Model of an ion on its first red and second blue sidebands: third level of a sector

A doublet (σz = ±1, σ₊ = σ₋† = |↑⟩⟨↓|) couples to an untruncated oscillator a. In units of a's quantum,
H = a†a + 2.5σz + 0.4(aσ₊ + a†σ₋) + 0.3(a†²σ₊ + a²σ₋).
Enclose the third-lowest eigenvalue E among the states that H connects to |0,↓⟩ (no quanta).

Bounds are rounded outwards (lower ones down, upper ones up). Gaps and percentage errors come from the printed numbers.

aσ₊ annihilates |0,↓⟩, and a†²σ₊ and a†σ₋ alternately generate |0,↓⟩, |2,↑⟩, |3,↓⟩, |5,↑⟩, |6,↓⟩, …. In this chain d(n) = ⟨n|H|n⟩ and β(n) = ⟨n−1|H|n⟩², counting sites from 0.
|3j,↓⟩: d(2j) = 3j − 2.5, β(2j) = 0.16(3j).
|3j+2,↑⟩: d(2j+1) = (3j+2) + 2.5 = 3j + 4.5, β(2j+1) = 0.09(3j+2)(3j+1).
Thus d = −2.5, 4.5, 0.5, 7.5, 3.5, 10.5, 6.5, 13.5, … and β = 0, 0.18, 0.48, 1.8, 0.96, 5.04, 1.44, 9.9, ….

For any weight q > 0, a link can lower the energy by at most qψ(n)² + (β/q)ψ(n−1)², by a completed square. So H ≥ diag R, with R(n) = d(n) − q(n) − β(n+1)/q(n+1) and q(0) = 0. For the tail, q(2j) = 0.25(3j) and q(2j+1) = 0.9(3j+2) give
R(2j) = 3j − 2.5 − 0.25(3j) − 0.1(3j+1) = 1.95j − 2.6,
R(2j+1) = 3j + 4.5 − 0.9(3j+2) − 0.64 = 0.3j + 2.06.
Beyond site 8, R(n) ≥ R(9) = 3.26 ≥ x = 2.643, so there the pivots of H − x, eliminated inwards by p(n) = d(n) − x − β(n+1)/p(n+1), are at least q(n). From q(9) = 12.6, rounding down:
p(8): 6.857 − 16.38/12.6 → 5.557
p(7): 10.857 − 1.92/5.557 → 10.511
p(6): 3.857 − 9.9/10.511 → 2.915
p(5): 7.857 − 1.44/2.915 → 7.363
p(4): 0.857 − 5.04/7.363 → 0.172
p(3): 4.857 − 0.96/0.172 → −0.725
p(2): −2.143 + 1.8/0.725 → 0.339
p(1): 1.857 − 0.48/0.339 → 0.441
p(0): −5.143 − 0.18/0.441 → −5.552
With two negative pivots, Sylvester's law of inertia allows at most two levels below x, so E ≥ 2.643.

Cutting the chain after site 8 can only raise each level (Ritz). At x = 2.645, rounding up:
p(8): 6.855 → 6.855
p(7): 10.855 − 1.92/6.855 → 10.575
p(6): 3.855 − 9.9/10.575 → 2.919
p(5): 7.855 − 1.44/2.919 → 7.362
p(4): 0.855 − 5.04/7.362 → 0.171
p(3): 4.855 − 0.96/0.171 → −0.759
p(2): −2.145 + 1.8/0.759 → 0.227
p(1): 1.855 − 0.48/0.227 → −0.259
p(0): −5.145 + 0.18/0.259 → −4.45
Three are negative, so E < 2.645.

Likewise, with more digits and enough sites to converge, for levels 1 to 4:
level | uncoupled | lower | upper
1 | −2.5 | −2.5263 | −2.5262
2 | 0.5 | 0.1356 | 0.1357
3 | 3.5 | 2.6441 | 2.6442
4 | 4.5 | 4.6278 | 4.6279
Levels 3 and 4 stay at least 1.98 apart.

Levels 2 to 4 have the mean spacing D ≈ 2.25. Each row is a separate certificate, whose pivots keep more digits than the worked ones.
last site kept | lower (pivots) | upper (chain cut there) | gap/D | time
2 | 1.30 (tail) | 4.65 | 1.5 | 5 ms
3 | 1.30 (tail) | 4.63 | 1.5 | 4 ms
5 | 2.631 | 2.683 | 0.023 | 5 ms
7 | 2.64376 | 2.64455 | 3.5e-4 | 7 ms
9 | 2.6441476 | 2.6441519 | 1.9e-6 | 6 ms
11 | 2.644150059 | 2.644150073 | 6.2e-9 | 5 ms
(tail): set by the least R further out.

The uncertified eigenvector's largest weights are 86.8% on |6,↓⟩, 8.1% on |8,↑⟩ and 2.7% on |5,↑⟩, with ⟨a†a⟩ ≈ 6.15 and ⟨σz⟩ ≈ −0.781. Second-order perturbation theory about site 4 gives 3.5 − 0.96/4 − 5.04/7 ≈ 2.540, which is too low by 4.6% of D.